Conditions for an energy difference from 2-RDM bounds: 7 electrons in 6 orbitals of the radical cation of cyclopropanone

C₃H₄O⁺, the radical cation of cyclopropanone (SMILES O=C1CC1, with its heavy atoms numbered from the left). Its heavy atoms lie in the yz plane. Bond lengths in Å: O–C2 1.15; C2–C3 1.51. We keep 7 electrons in 6 localized ROHF/6-31G orbitals of the doublet, and freeze the other 22. Filled in the mean field: 1 = sp(O), 2 = σ(O–C2–C3), 3 = πx(O–C2). Half filled: 4 = py(O). Empty: 5 = πx*(O–C2), 6 = σ*(C2–C3).

H = Σ h_pq E_pq + ½ Σ (pq|rs)(E_pq E_rs − δ_qr E_ps), where E_pq = a_p†a_q + b_p†b_q, and a and b annihilate up and down electrons. Our bounds are for this finite model, defined by these rounded integrals, with h_pq = h_qp, (pq|rs) = (qp|rs) = (rs|pq) and all others zero. Repulsion integrals under 6 were replaced by their mean field. All energies are in millihartree.
h11 = −4486, h22 = −3486, h33 = −4050, h44 = −3581, h55 = −3202, h66 = −2237, h12 = −21, h14 = −11, h16 = −50, h24 = 465, h26 = 253, h35 = −461, h46 = 372
(11|11) = 910, (11|22) = 345, (11|33) = 646, (11|44) = 583, (11|55) = 461, (11|66) = 270, (22|22) = 584, (22|33) = 400, (22|44) = 410, (22|55) = 481, (22|66) = 555, (33|33) = 646, (33|44) = 523, (33|55) = 520, (33|66) = 333, (44|44) = 527, (44|55) = 445, (44|66) = 360, (55|55) = 574, (55|66) = 438, (66|66) = 607
(12|12) = 15, (13|13) = 78, (14|14) = 78, (15|15) = 41, (16|16) = 7, (23|23) = 14, (24|24) = 93, (25|25) = 31, (26|26) = 122, (34|34) = 21, (35|35) = 144, (36|36) = 7, (45|45) = 12, (46|46) = 50, (56|56) = 24
(11|16) = 25, (11|24) = −151, (11|26) = −17, (11|35) = 201, (11|46) = −104, (22|14) = 6, (22|16) = −6, (22|24) = 72, (22|26) = −63, (22|35) = −54, (22|46) = −9, (33|16) = 13, (33|24) = −96, (33|26) = −53, (33|35) = 123, (33|46) = −83, (44|16) = 11, (44|24) = −83, (44|26) = −21, (44|35) = 90, (44|46) = −63, (55|24) = −11, (55|26) = −101, (55|35) = −27, (55|46) = −55, (66|16) = −9, (66|24) = 101, (66|26) = −7, (66|35) = −74, (66|46) = 37
(12|14) = −32, (12|16) = 7, (13|15) = 54, (14|16) = −20, (15|25) = 8, (16|24) = −11, (16|35) = 9, (23|25) = −13, (23|34) = −9, (23|45) = −9, (23|56) = 15, (24|35) = −77, (24|46) = 42, (25|34) = −7, (25|36) = 13, (25|56) = −25, (26|35) = 42, (26|46) = 53, (34|45) = 11, (35|46) = −27, (36|56) = −11, (45|56) = −6

Let Δ be the energy of the lowest quartet with 7 electrons less that of the lowest doublet with 7, which is a spin gap within these orbitals. The difference of two lower bounds only estimates Δ. A rigorous window takes each lower bound against the other state's upper bound, so its width is the sum of the two gaps. Which conditions narrow it? The variational 2-RDM (two-electron reduced density matrix) lower bound, or bootstrap, is a semidefinite program. Its unknowns are the one- and two-body moments (expectation values), and it minimizes ⟨H⟩ under conditions that the true state meets. The moments that it finds, the minimizer, need not be those of any state. They can be taken real, and averaged over spin rotations and the changes of orbitals' signs that leave H unchanged. For an open shell, averaging over rotations makes the program smaller but the bound weaker. We start with the sum rules ⟨N⟩ = 7, ⟨E_pq N⟩ = 7⟨E_pq⟩ and ⟨S²⟩ = ¾ for the doublet, or ⟨N⟩ = 7, ⟨E_pq N⟩ = 7⟨E_pq⟩ and ⟨S²⟩ = 15/4 for the quartet, and with ⟨O†O⟩ ≥ 0 for every O that removes two electrons (the P condition), adds two (Q) or moves one (G). At each step we try further conditions, going on to larger ones, up to a limit, if none gains much. We shortlist them by their results, and from that list keep for both states the cheapest that narrows the window at least three quarters as much as the best. Where a cost differs between the states we give the larger.

For orbital 1, say, n1 = E11, m1 = 2 − n1, q1 = n1 − 1, S1 is its spin, and z1, s1 and d1 project on zero, single and double occupation. Numbers are computed in floating point unless they are called proved. Proved bounds are rounded outwards. Unproved energies and gains can be off by 1 in their last digit, as we round them so that they add up. Working uses the printed numbers, an expectation value given without working uses the unrounded moments, and a 0 may be a small number rounded.

The upper bounds come from trial states. Their main configurations are given as the number of electrons in each orbital, with their weights rounded down.
With 7 electrons, the lowest doublet eigenvector is at −17343.825, with 222100 95.1%, 220120 1.5%, 211210 1.0%, 221110 0.55%, 202102 0.39%, 212101 0.33%.
With 7 electrons, the lowest quartet eigenvector is at −17025.179, with 221110 95.4%, 211210 3.4%, 211111 0.46%, 201112 0.36%, 212101 0.14%, 211012 0.08%.
They put Δ at 318.646.

Step 1. P, Q and G leave gaps of 11.148 and 8.947. So the difference of the two lower bounds has an error of +2.201, and the window on Δ has width 20.095.

We look at the doublet. We show a few of the moments, rounded, in units of 10⁻⁴. We mostly pick ones that differ a lot from the trial state's, or that a test below depends on.
moment | meaning | trial state | minimizer
n5 | electrons in πx*(O–C2) | 529 | 666
z3 | πx(O–C2) empty | 164 | 186
m2n6 | holes in σ(O–C2–C3) times electrons in σ*(C2–C3) | 244 | 448
S2·S4 | spin correlation of σ(O–C2–C3) and py(O) | −22 | −69
S3·S4 | spin correlation of πx(O–C2) and py(O) | 15 | 89
E62² | a pair from σ(O–C2–C3) to σ*(C2–C3) | −1252 | −1704
E42E53 | electrons from σ(O–C2–C3) to py(O) and from πx(O–C2) to πx*(O–C2) | 1399 | 1692
Against the trial state, the minimizer changes the terms of H that move no electrons by +13.02. Among the others, it saves most on moving a pair from σ(O–C2–C3) to σ*(C2–C3) (−5.51), then two electrons from σ(O–C2–C3) and πx(O–C2) to py(O) and πx*(O–C2) (−4.89), then two electrons from σ(O–C2–C3) and πx(O–C2) to πx*(O–C2) and σ*(C2–C3) (−3.11).

To find the numbered tests, we scan thousands of simple inequalities at the minimizer, and pick a few that it breaks, favouring short ones with a large estimated gain. For contrast, we sometimes add one that it meets.

(1) An odd number of electrons in σ(O–C2–C3), py(O) and σ*(C2–C3) leaves a net spin. With Y = m2 − q4 − n6 and T = S2 + S4 + S6, Y + 2Tz is odd, so its square is at least 1, and averaging over rotations gives 3Y² + 4T² ≥ 3.
⟨Y²⟩ = ⟨1 + m2 + n6 + 2 z2 − s4 + 2 d6 − 2 m2q4 − 2 m2n6 + 2 q4n6⟩ = 10000 + 319 + 253 + 2(105) − 9907 + 2(106) − 2(71) − 2(448) + 2(−17) = 15
⟨T²⟩ = ⟨¾ s2 + ¾ s4 + ¾ s6 + 2 S2·S4 + 2 S2·S6 + 2 S4·S6⟩ = ¾(108) + ¾(9907) + ¾(41) + 2(−69) + 2(−10) + 2(−12) = 7360
⟨3Y² + 4T² − 3⟩ = 3(15) + 4(7360) − 30000 = −515, which is impossible. The trial state gives 129.

(2) Let T = S1 + S2 + S4, the spin of sp(O), σ(O–C2–C3) and py(O), and X = s4 − s1 − s2. If just 4 is singly occupied, X = 1 and a spin is left over, so T² ≥ ¾. Otherwise X ≤ 0. So T² ≥ ¾X.
⟨T² − ¾X⟩ = ⟨(3/2) s1 + (3/2) s2 + 2 S1·S2 + 2 S1·S4 + 2 S2·S4⟩ = (3/2)(0) + (3/2)(108) + 2(0) + 2(0) + 2(−69) = 24, so it holds. The trial state gives 266.

(3) W = 3 S3·S5 − 5 S3·S4 vanishes unless πx(O–C2) has an unpaired electron. If only orbital 5 has one too, W ≥ −9/4, and if only 4 has, W ≥ −5/4. If both have, W is −½ in the quartet and −3 or 4 in the doublets. So W ≥ −3 s3.
⟨3 s3 + 3 S3·S5 − 5 S3·S4⟩ = 3(252) + 3(−150) − 5(89) = −139, which is impossible. The trial state gives 129. Mixing in 139/268 ≈ 52% of the trial state would repair it, so alone it can close at most that much of the gap.

We look at the quartet.
moment | meaning | trial state | minimizer
d6 | σ*(C2–C3) doubly occupied | 45 | 146
q3 | excess electrons in πx(O–C2) | 12 | 294
s3 | πx(O–C2) singly occupied | 9983 | 9701
S3·S6 | spin correlation of πx(O–C2) and σ*(C2–C3) | 9 | 78
E62² | a pair from σ(O–C2–C3) to σ*(C2–C3) | −1181 | −2065
Against the trial state, the minimizer changes the terms of H that move no electrons by +10.10. Among the others, it saves most on moving a pair from σ(O–C2–C3) to σ*(C2–C3) (−10.78), then an electron from σ(O–C2–C3) to σ*(C2–C3) (−4.33).

(4) The spin of πx(O–C2) can couple to σ*(C2–C3) only while that holds one electron, and S3·S6 is −¾ in a singlet and ¼ in a triplet. So S3·S6 ≤ ¼ s6.
⟨¼ s6 − S3·S6⟩ = ¼(75) − 78 ≈ −59, which is impossible. The trial state gives 7.4.

Erdahl's T1 condition is ⟨O†O + OO†⟩ ≥ 0 for any sum O of products of three annihilators. The three-body terms cancel. T2 is like T1, but for products of a creator followed by two annihilators. Three sets in braces give the orbitals for each of O's three factors. Doublet or quartet limits O to that spin. We can ask that a few orbitals have a positive reduced density matrix, with only the electron numbers and spins that the other orbitals can complete. Its higher moments are new unknowns, shared with any other condition on those orbitals.
A condition's cost is its number of Lagrange multipliers: one for an equation or inequality, and r(r + 1)/2 for each spin block with r rows, which makes 2034 for P, Q and G. Its gain is the rise in the bound when we add it and solve again.
condition | cost | doublet's gain | quartet's gain | error | width
(3) alone | 1 | 0.063 | 0.000 | +2.138 | 20.032
density matrix of {3,6} | 15 | 0.000 | 1.049 | +3.250 | 19.046
(1) for every choice of orbitals | 20 | 0.480 | 0.000 | +1.721 | 19.615
(4) for every choice of orbitals | 30 | 0.098 | 2.053 | +4.156 | 17.944
(3) for every choice of orbitals | 120 | 0.105 | 0.248 | +2.344 | 19.742
quartet T1 | 210 | 2.412 | 0.000 | −0.211 | 17.683
quartet T2 on {2,3,4,5}†{2,5,6}{3,5,6} | 300 | 1.281 | 0.000 | +0.920 | 18.814
T2 on {2,4}†{3,5}{2,4,5} | 308 | 1.746 | 0.739 | +1.194 | 17.610
density matrices of {2,3,5}, {2,4,6} and {3,4,5} | 312 | 4.707 | 3.757 | +1.251 | 11.631
density matrices of {2,4,6}, {3,5,6} and {4,5,6} | 312 | 3.294 | 6.423 | +5.330 | 10.378
We keep the density matrices of {2,4,6}, {3,5,6} and {4,5,6}, and the gaps become 7.854 and 2.524. The window is narrower, but the two errors cancel less well than before.

Step 2. The doublet has the larger gap.
moment | meaning | trial state | minimizer
m3n5 | holes in πx(O–C2) times electrons in πx*(O–C2) | 840 | 1014
S2·S3 | spin correlation of σ(O–C2–C3) and πx(O–C2) | −21 | −73
S3·S4 | spin correlation of πx(O–C2) and py(O) | 15 | 95
E62² | a pair from σ(O–C2–C3) to σ*(C2–C3) | −1252 | −1534
E52E43 | electrons from σ(O–C2–C3) to πx*(O–C2) and from πx(O–C2) to py(O) | −561 | −203

The negative eigenvalues of the whole T1 matrix, over spin orbitals, add up to −928 in those units, with most weight on products of the orbitals 256 (26%), 345 (14%), 235 (9%) and 344 (8%). Those of T2 add up to −4024, led by 3†26 (7%), 5†35 (5%), 2†25 (5%) and 2†23 (5%).

(5) This tests the spins and occupations of πx(O–C2), py(O) and πx*(O–C2) with the T2 operators u = E43a5, v = E23a5 and w = E45a3, writing (u,v) for ⟨u†v + vu†⟩.
(u,u) = ⟨½ m3 + ½ n5 + ½ m3q4 − ½ m3n5 − ½ q4n5 − 2 S3·S4⟩ = ½(603) + ½(643) + ½(152) − ½(1014) − ½(160) − 2(95) = −78, which is already impossible
(v,v) = ⟨m3 − ½ m2m3 + ½ m2n5 − ½ m3n5 − 2 S2·S3⟩ = 603 − ½(261) + ½(322) − ½(1014) − 2(−73) = 272.5
(w,w) = ⟨½ m3 + ½ n5 + ½ m3q4 − ½ m3n5 − ½ q4n5 − 2 S4·S5⟩ = ½(603) + ½(643) + ½(152) − ½(1014) − ½(160) − 2(−52) = 216
(u,v) = ⟨−½ E42n5 + E43E32⟩ = −½(−145) + (−187) = −114.5
(u,w) = ⟨−¼ m3 − ¼ n5 − ¼ m3q4 + ¼ m3n5 + ¼ q4n5 + S3·S4 − S3·S5 + S4·S5⟩ = −¼(603) − ¼(643) − ¼(152) + ¼(1014) + ¼(160) + 95 − (−132) + (−52) = 119
(v,w) = ⟨−½ E43E32 − ½ E52E45⟩ = −½(−187) − ½(102) = 42.5
For O = 3u + v − w, (O,O) = 9(−78) + 272.5 + 216 + 6(−114.5) − 6(119) − 2(42.5) = −1699.5, which is impossible. The trial state gives 418. So alone it can close at most 1699.5/2117.5 ≈ 80% of the gap.

Braces limit O to some orbitals.
To search for good orbitals for a type of condition, we estimate the gains of many choices for one state, solve with up to three of the most promising, and list the best for that state. Other candidates may just take the orbitals of a numbered test. In all we solve with 11 conditions, and list 6.
condition | cost | doublet's gain | quartet's gain | error | width
(5) alone | 1 | 0.554 | 0.000 | +4.776 | 9.824
T2 on {1,6} | 39 | 0.025 | 0.003 | +5.308 | 10.350
T1 on {2,3,4,5} | 220 | 1.219 | 0.178 | +4.289 | 8.981
quartet T2 on {2,3,4,5} | 300 | 1.026 | 0.000 | +4.304 | 9.352
density matrices of {2,3,4}, {2,3,5} and {3,4,5} | 312 | 1.908 | 0.818 | +4.240 | 7.652
density matrices of {2,3,4}, {2,4,5} and {2,5,6} | 312 | 1.001 | 0.819 | +5.148 | 8.558
We keep the density matrices of {2,3,4}, {2,3,5} and {3,4,5}, and the gaps become 5.946 and 1.706.

Step 3. The doublet has the larger gap.
moment | meaning | trial state | minimizer
n5 | electrons in πx*(O–C2) | 529 | 609
n5n6 | electrons in πx*(O–C2) times electrons in σ*(C2–C3) | 33 | 152
S2·S3 | spin correlation of σ(O–C2–C3) and πx(O–C2) | −21 | −47
E62² | a pair from σ(O–C2–C3) to σ*(C2–C3) | −1252 | −1486
E42E53 | electrons from σ(O–C2–C3) to py(O) and from πx(O–C2) to πx*(O–C2) | 1399 | 1562

T2′ extends T2 by letting each of its two squares add its own single annihilators, on any of the same orbitals, to O.
We solve with 19 conditions, and list 10.
condition | cost | doublet's gain | quartet's gain | error | width
density matrix of {1,2,6} | 104 | 0.217 | 0.111 | +4.134 | 7.324
T2 on {3,5}†{4,6}{2,4,6} | 157 | 1.021 | 0.265 | +3.484 | 6.366
quartet T1 | 210 | 0.262 | 0.000 | +3.978 | 7.390
T1 on {2,3,5,6} | 220 | 0.568 | 0.027 | +3.699 | 7.057
density matrices of {1,2,4}, {1,2,5} and {1,2,6} | 312 | 0.263 | 0.138 | +4.115 | 7.251
T2 on {2,3,5}†{2,6}{2,4,5,6} | 786 | 1.186 | 0.402 | +3.456 | 6.064
T1 on {2,3,4,5,6} | 875 | 2.198 | 0.726 | +2.768 | 4.728
density matrices of {2,3,4,5} and {2,3,5,6} | 1692 | 3.172 | 1.057 | +2.125 | 3.423
T2 on {2,3,5,6}†{2,4,6}{4,5,6} | 1896 | 1.385 | 0.284 | +3.139 | 5.983
T2′ on {2,3,5,6}†{2,6}{2,4,5,6} | 1921 | 1.310 | 0.417 | +3.347 | 5.925
We keep the density matrices of {2,3,4,5} and {2,3,5,6}, and the gaps become 2.774 and 0.649.

Step 4. The doublet has the larger gap.
moment | meaning | trial state | minimizer
m3 | holes in πx(O–C2) | 512 | 548
n5 | electrons in πx*(O–C2) | 529 | 574
n5n6 | electrons in πx*(O–C2) times electrons in σ*(C2–C3) | 33 | 77
E62² | a pair from σ(O–C2–C3) to σ*(C2–C3) | −1252 | −1328
E53E64 | electrons from πx(O–C2) to πx*(O–C2) and from py(O) to σ*(C2–C3) | 297 | 510

We solve with 13 conditions, and list 9.
condition | cost | doublet's gain | quartet's gain | error | width
quartet T1 | 210 | 0.137 | 0.000 | +1.988 | 3.286
density matrices of {1,2,3}, {1,2,4}, {1,2,5} and {1,2,6} | 416 | 0.131 | 0.102 | +2.096 | 3.190
density matrix of {1,2,4,5} | 846 | 0.229 | 0.077 | +1.973 | 3.117
T2 on {3,5,6}†{2,4,5,6}{2,4,5,6} | 1347 | 0.200 | 0.162 | +2.087 | 3.061
quartet T2 on {1,2,4,6}†{1,3,4,5,6}{2,3,4,5,6} | 1830 | 0.197 | 0.003 | +1.931 | 3.223
all of T1 | 2695 | 0.585 | 0.413 | +1.953 | 2.425
quartet T2 on {1,2,3,4,6}†{1,3,4,5,6}{2,3,4,5,6} | 2850 | 0.261 | 0.004 | +1.868 | 3.158
T2′ on {3,4,5,6}†{2,3,4}{1,2,4,6} | 4944 | 0.578 | 0.188 | +1.735 | 2.657
T2 on {2,3,4,5,6}†{3,4,6}{2,3,4,5} | 6085 | 0.256 | 0.178 | +2.047 | 2.989
We keep all of T1, and the gaps become 2.189 and 0.236.

Step 5. The doublet has the larger gap. The unit is now 10⁻⁵.
moment | meaning | trial state | minimizer
m3 | holes in πx(O–C2) | 5117 | 5459
z1 | sp(O) empty | 50 | 96
n5n6 | electrons in πx*(O–C2) times electrons in σ*(C2–C3) | 326 | 652
S1·S2 | spin correlation of sp(O) and σ(O–C2–C3) | −6 | 27
E62² | a pair from σ(O–C2–C3) to σ*(C2–C3) | −12517 | −13207

(6) The spin of σ(O–C2–C3) can couple to sp(O) only while that holds one electron. So S1·S2 ≤ ¼ s1.
⟨¼ s1 − S1·S2⟩ = ¼(36) − 27 = −18, which is impossible. The trial state gives 13.2.

condition | cost | doublet's gain | quartet's gain | error | width
density matrix of {1,2} | 15 | 0.020 | 0.002 | +1.935 | 2.403
(6) for every choice of orbitals | 30 | 0.011 | 0.005 | +1.947 | 2.409
quartet T1 | 210 | 0.000 | 0.000 | +1.953 | 2.425
density matrices of {1,2,3}, {1,2,4}, {1,2,5} and {1,2,6} | 416 | 0.095 | 0.043 | +1.901 | 2.287
T2 on {1,2,4,6}†{1,2,5,6}{2,3,4,5,6} | 9346 | 0.119 | 0.022 | +1.856 | 2.284
We keep the density matrices of {1,2,3}, {1,2,4}, {1,2,5} and {1,2,6}, and the gaps become 2.094 and 0.193.

For comparison, P, Q and G would leave 3.734 and 1.889 with all of T1 at a cost of 2695, or 0.697 and 0.928 with all of T2′ at a cost of 30201.

For the member of the multiplet with Sz = S, which S₊ annihilates, instead of the average over rotations, P, Q and G alone would cost 5772 and leave an energy gap of 3.936 for the doublet and 0.000 for the quartet.

For the conditions that we kept, the Lagrange multipliers write H as a constant plus terms with nonnegative expectation values (a sum-of-squares certificate, too long to print). Rounding them and the trial states, checking in exact arithmetic and rounding the result outwards proves −17345.919 ≤ E(doublet) ≤ −17343.824 and −17025.372 ≤ E(quartet) ≤ −17025.178.
So 318.452 ≤ Δ ≤ 320.741.